Band bottom of a rectangular array of quantum dots with plane group p2gg

A particle in the infinite continuum has H = −∇²/(4π²) + V. The cell is spanned by perpendicular vectors of lengths 1 and 1.5. With centres in fractional coordinates, V = −0.5 in discs of radius 0.24 centred at (0.15, 0.35), (0.35, 0.85), (0.65, 0.15) and (0.85, 0.65); and V = 0 elsewhere. Bound its least energy E₀.

Bounds are rounded outwards (lower ones down, upper ones up), and each term in a sum's upper bound is rounded up. Percentage widths come from the printed numbers.

The discs fill f = 4×π×0.24²/1.5 ≈ 0.4825486 of the cell. So ⟨V⟩ ≈ −0.241274, its variance is σ² ≈ 0.06242, and −0.5 ≤ E₀ ≤ −0.2412. Wave vectors are listed in the reciprocal basis, so exp(2πi G·r) is periodic for integers G = (h, j), and |G|² = h² + (4/9)j². The ground state is periodic, and every wave but the constant has kinetic energy t = |G|² ≥ 4/9. Temple's bound is ⟨V⟩ − σ²/(4/9 − 0.5 − ⟨V⟩) ≥ −0.578, no better than min V. Capping all those t at 4/9 lowers H to 4/9 + V minus 4/9 times the projector on the constant. So E is a lower bound if 4/9 + V − E is positive, with harmonic mean at least 4/9. At E = −0.3565 that mean is 1/(0.4825486/(4/9 − 0.1435) + 0.5174514/(4/9 + 0.3565)) ≈ 0.44454.

The Fourier coefficients are V(G) = V f F S, where F = 2J₁(x)/x at x = 2π|G| × radius, and S is the mean of exp(−2πi G·r) over the centres. Let w sum |V(G)|² over a set of equivalent G, so that by Parseval the w total σ². Among the first shells, it vanishes for (0, 1), (1, 0) and (0, 3). Off the constant, H ≥ t − 0.5, so by the Schur complement any E below −1/18 with Σ w/(t − 0.5 − E) ≤ ⟨V⟩ − E is a lower bound. Try E = −0.2672, with F and w calculated from unrounded values:

G | count | t | x | F | S | w | w/(t − 0.2328) ≤
(1, 1) | 4 | 13/9 | 1.81 | 0.642 | −0.345 | 0.011453 | 0.00946
(0, 2) | 2 | 16/9 | 2.01 | 0.573 | −0.309 | 0.003650 | 0.00237
(1, 2) | 4 | 25/9 | 2.51 | 0.393 | 0.769 | 0.02128 | 0.00837
(2, 0) | 2 | 4 | 3.02 | 0.221 | −0.309 | 0.000542 | 0.00015
(2, 1) | 4 | 40/9 | 3.18 | 0.170 | −0.769 | 0.003969 | 0.00095

The remaining 0.02153, or 34% of σ², has t ≥ 5 and adds at most 0.00452. The total, 0.02582, is under ⟨V⟩ − E ≥ 0.02592, so E₀ ≥ −0.2672, which beats −0.3565.

In real space, cut out a disc of radius 0.27 around each dot, with a free (Neumann) wall, which can only lower the energy. These don't overlap, and H ≥ 0 between them. At E = −0.398 the radial solution J₀(qr) has q ≈ 2.0067, no node, and u′/u ≈ −0.4978 at r = 0.24. The outer solution, with decay rate 3.9639 and no slope at the wall, has the lower value −0.4983 there. Joined, they make a positive u with Hu ≥ Eu, so E₀ ≥ −0.398, which is no better than −0.2672.

Now keep all waves below t = Λ, and write [g] for a function's matrix in them. Schur's bound subtracts ([V²] − [V]²)/(Λ − 0.5 − E) from [V]. Capping the kinetic energy at Λ replaces [V] by [1/(Λ + V − E)]⁻¹ − Λ + E, since a positive g is at least [1/g]⁻¹. Either way, E is a lower bound if t plus that matrix has no eigenvalue below E.

waves | Λ | Ritz (upper) | Schur | capped | width/(⟨V⟩ − E₀) | time
1 | 4/9 | −0.24 | −0.42 | −0.36 | 617% | 2 ms
9 | 16/9 | −0.248 | −0.283 | −0.278 | 154% | 3 ms
27 | 52/9 | −0.2598 | −0.2636 | −0.2634 | 19% | 4 ms
65 | 136/9 | −0.2602 | −0.2614 | −0.2614 | 6.2% | 7 ms
199 | 388/9 | −0.26068 | −0.26086 | −0.26086 | 0.93% | 40 ms
599 | 128 | −0.260723 | −0.260760 | −0.260760 | 0.19% | 0.5 s

So −0.260760 ≤ E₀ ≤ −0.260723. The table's percentages take ⟨V⟩ − E₀ as 0.019449. From 65 waves on, the width falls about as Λ^−1.6. The Ritz state has kinetic energy 0.019, and 56% of its weight in the discs, which fill 48%.

Second-order perturbation theory has Σw/t ≈ 0.00793 + 0.00205 + 0.00766 + 0.00014 + 0.00089, plus at most 0.00431. Its energy, in [−0.2643, −0.2599], isn't placed on either side of E₀ by these bounds.

At other strengths:

V scaled by | ⟨V⟩ | capped, one wave | E₀ from 199 waves
−1 | 0.2413 | 0.1319 | [0.22137, 0.22155]
0.25 | −0.0603 | −0.0691 | [−0.06156, −0.06154]
1 | −0.2413 | −0.3565 | [−0.26086, −0.26068]
4 | −0.9651 | −1.7946 | [−1.2465, −1.2440]